The saturation field of the spin-(½, 1, 1, ½) Heisenberg dimer–plaquette chain

Each cell n ∈ ℤ has spins aₙ, bₙ, cₙ and dₙ of lengths ½, 1, 1 and ½ (ħ = 1), and

H = H₀ − h Sᶻ_total, with H₀ = Σₙ [−aₙ·bₙ − aₙ·cₙ − bₙ·dₙ − cₙ·dₙ + 0.75 bₙ·cₙ + 0.5 dₙ·aₙ₊₁].

Bracket h_sat, the least h at which the polarized state is a ground state.

Bounds are rounded outwards (lower ones down, upper ones up).

The polarized state has ⟨H₀⟩ = −4 × 1/2 + 0.75 × 1 + 0.5 × 1/4 = −1.125 per cell. A magnon (one spin lowered by a step) of momentum k costs an eigenvalue of h + T, where the Hermitian matrix T has

T_aa = 1.75, T_bb = 0.25, T_cc = 0.25, T_dd = 1.75, T_ab = −0.5√2, T_ac = −0.5√2, T_ad = 0.25 e^(−ik), T_bc = 0.75, T_bd = −0.5√2, T_cd = −0.5√2.

With u = cos k, det(h + T) = (h − 0.5)(h³ + 4.5h² + 4.5h + 0.5u − 0.5). The largest root in h is the same at every k (a flat band). Below it a magnon lowers the energy, so h_sat ≥ h₁ = 0.5.

For each spin let ν = s − Sᶻ and β = S⁺/√(2s). Then, summing the quadratic form over sites, H = const + β†(h + T)β + V, with

V = Σₙ [−ν(aₙ)ν(bₙ) − ν(aₙ)ν(cₙ) − ν(bₙ)ν(dₙ) − ν(cₙ)ν(dₙ) + 0.75 ν(bₙ)ν(cₙ) + 0.5 ν(dₙ)ν(aₙ₊₁) + (h + 0.25) ν(bₙ)(ν(bₙ) − 1)/2 + (h + 0.25) ν(cₙ)(ν(cₙ) − 1)/2].

Magnons attract through ν(aₙ)ν(bₙ), ν(aₙ)ν(cₙ), ν(bₙ)ν(dₙ) and ν(cₙ)ν(dₙ), so h₁ might not suffice.

From above, H is the sum of the translates of

K = −a₁·b₁ − a₁·c₁ − b₁·d₁ − c₁·d₁ + (3/4) b₁·c₁ + (1/2) d₁·a₂ − h[(1/2) (aᶻ₁ + aᶻ₂) + bᶻ₁ + cᶻ₁ + dᶻ₁],

whose polarized state lies below all its states with 1, 2, 3 and 4 magnons beyond h ≈ 0.5853, 0.545, 0.345 and 0.250 respectively (no larger number needs more than the highest of these), so h_sat ≤ 0.586. Adding to K the best terms that cancel between translates gives 0.50001.

So 0.5 ≤ h_sat ≤ 0.50001, which is within 0.00001 of h₁. The upper bound comes from K with the best terms added, by a separate certificate that is not printed.

With coupling g on dₙ·aₙ₊₁, and 2, 3 and 4 magnons kept within spans of only 32, 16 and 10 sites, which can understate or hide their binding:

g | h₁ | reached at | from 2 to 4 magnons | best upper bound on c₁…a₃
0.25 | 0.5 | every k | not needed | 0.5001
0.75 | 0.5 | every k | not needed | 0.5001
1 | 0.5 | every k | 0.5154 (N = 4) | 0.5412
1.5 | (−3 + √33)/4 ≈ 0.6861 | k = π | no clear gain | 0.7045
2 | 1 | k = π | not needed | 1.0001